The Hartree–Fock weight in quartet KC, from energy moments

KC has a bond of 2.57 Å, with z pointing from K to C. Ĥ is the Coulomb Hamiltonian of 5 electrons (20 more are frozen) in 8 orbitals: 7σ² 8σ¹ 3π² of Hartree–Fock (ROHF) in def2-TZVP, and the 4 virtual combinations closest to the ANO-RCC-MB space. Its rounded integrals define a finite-basis problem, not the continuum one. Energies are in mEh, with totals counted from E(ROHF) = −636.896 Eh. The spin-averaged Fock levels are 7σ −552 (89% on C), 8σ 2 (97% on C), 3π 5 (96% on C), 9σ 15 (98% on K), 4π 95 (96% on K) and 10σ 164 (90% on K). Percentages are uncertified weights of orbitals on atoms and, below, of vectors in excitations i → a of the ROHF determinant (only the largest are listed).

ψ is the lowest of 144 ⁴A₂ states (in C₂v), with energy E₀. Bound w = |⟨Φ|ψ⟩|², for the ROHF determinant Φ, from its Lanczos coefficients a_k (diagonal) and b_k, which encode its energy moments, and a sharp floor under the second level. Bounds are rounded outwards. Widths are taken from the printed bounds; other table entries, intermediate steps and diagnostics use unrounded values.

As exceptions, (V/D)², the share of the variance and the share of the slack come from the printed numbers.

The second ⁴A₂ level (82% 8σ → 9σ), rounded down, is β = 110. A verified Cholesky factorization of Ĥ − β plus a rank-one term proves that only ψ lies below it (this step needs the whole matrix, and is not timed below). So w is Φ's whole weight below 110. These are the heaviest excitations in ψ, each with the norm V and mean energy D of its part of ĤΦ, and the first-order weight (V/D)² (all uncertified):
excitation | coupling V | energy D | (V/D)² | weight in ψ
7σ → 10σ | 22 | 593 | 0.0014 | 0.0027
7σ 3π → 4π 10σ | 28 | 908 | 0.00095 | 0.0015
3π → 4π | 0 | – | 0 | 0.0011
7σ² → 3π 4π | 26 | 955 | 0.00074 | 0.0010
8σ → 9σ | 0 | – | 0 | 0.00067

Their V² make up 54% of the variance, b₁² = 59.84². With a₁ = 0, Cantelli's inequality gives w ≥ 110²/(110² + 59.84²) ≈ 0.771. Next, a₂ = 840.31, so the Ritz values are 420.155 ∓ √(420.155² + 59.84²) = −4.24 and 844.55. As E₀ is below the first, averaging (Ĥ − 844.55)² in Φ gives w ≤ (59.84² + 844.55²)/848.79² ≈ 0.996 (Gauss). For the other side, the pivots of the Lanczos matrix minus β start from d₁ = −110, with d₂ = 840.31 − 110 + 59.84²/110 = 762.9. Closing the chain with a* = β + b₂²/d₂ = 110 + 368.62²/762.9 = 288.1 makes β an eigenvalue, with the levels −9.1, 110 and 1027.6 (Gauss–Radau) and the lowest eigenvector (1, −0.1525, 0.1892). No spectrum with these moments has less weight below β (Chebyshev–Markov–Stieltjes), so w ≥ 1/(1 + 0.1525² + 0.1892²) ≈ 0.944.

Repeating this for 10 steps (1 ms to find a_k and b_k), the lowest levels also enclose E₀ (Lehmann, Ritz). The last column uses the uncertified w = 0.98874:
k | a_k | b_k | d_k | a* | E₀ ≥ | E₀ ≤ | w ≥ | w ≤ | width/(1 − w)
1 | 0 | 60 | −110 | 77 | −32.6 | 0 | 0.771 | 1 | 20
2 | 840 | 369 | 763 | 288 | −9.2 | −4.2 | 0.944 | 0.996 | 4.6
3 | 1163 | 702 | 875 | 673 | −6.7 | −4.9 | 0.971 | 0.993 | 2.0
4 | 1778 | 932 | 1105 | 896 | −5.90 | −5.16 | 0.980 | 0.992 | 1.1
5 | 2245 | 1111 | 1349 | 1025 | −5.61 | −5.27 | 0.9846 | 0.9903 | 0.51
6 | 2524 | 1083 | 1499 | 893 | −5.47 | −5.32 | 0.9870 | 0.9898 | 0.25
7 | 1751 | 734 | 858 | 738 | −5.412 | −5.351 | 0.9880 | 0.9894 | 0.12
8 | 1328 | 701 | 590 | 943 | −5.398 | −5.369 | 0.98837 | 0.98910 | 0.065
9 | 1943 | 1008 | 1000 | 1125 | −5.392 | −5.376 | 0.98852 | 0.98894 | 0.037
10 | 2404 | 1285 | 1279 | 1400 | −5.3885 | −5.3803 | 0.98860 | 0.98886 | 0.023

At k = 3, 81% of the slack is in the lower bound, whose spectrum puts 0.024 at 110. The true second level has 0.00071, and the heaviest excited levels have 0.0016 at 164 (91% 3π → 4π), 0.00099 at 244 (67% 7σ → 9σ) and 0.0033 at 366 (90% 7σ → 10σ), uncertified. Lowering β to 52 or 18 would leave w ≥ 0.920 or 0.685. Knowing E₀ = −5.38 would give Eckart's w ≥ 110/115.38 ≈ 0.953, and Gordon's w ≤ 1/(1 + (5.38/59.84)²) ≈ 0.992, and then [0.9825, 0.9901] at k = 2, [0.9864, 0.9894] at k = 3 and [0.9878, 0.9892] at k = 4.

Varying K–C, with new orbitals each time:
K–C | b₁ | a₂ | b₂ | β | w ≥ (Cantelli) | w at k = 2 | w later | heaviest excitation
2.20 Å | 58 | 834 | 360 | 118 | 0.803 | [0.952, 0.996] | [0.9867, 0.9910] at k = 5 | 0.31% 7σ → 10σ
2.57 Å | 60 | 840 | 369 | 110 | 0.771 | [0.944, 0.996] | [0.9870, 0.9898] at k = 6 | 0.27% 7σ → 10σ
3.00 Å | 61 | 812 | 357 | 89 | 0.680 | [0.919, 0.995] | [0.9842, 0.9873] at k = 7 | 0.23% 7σ → 10σ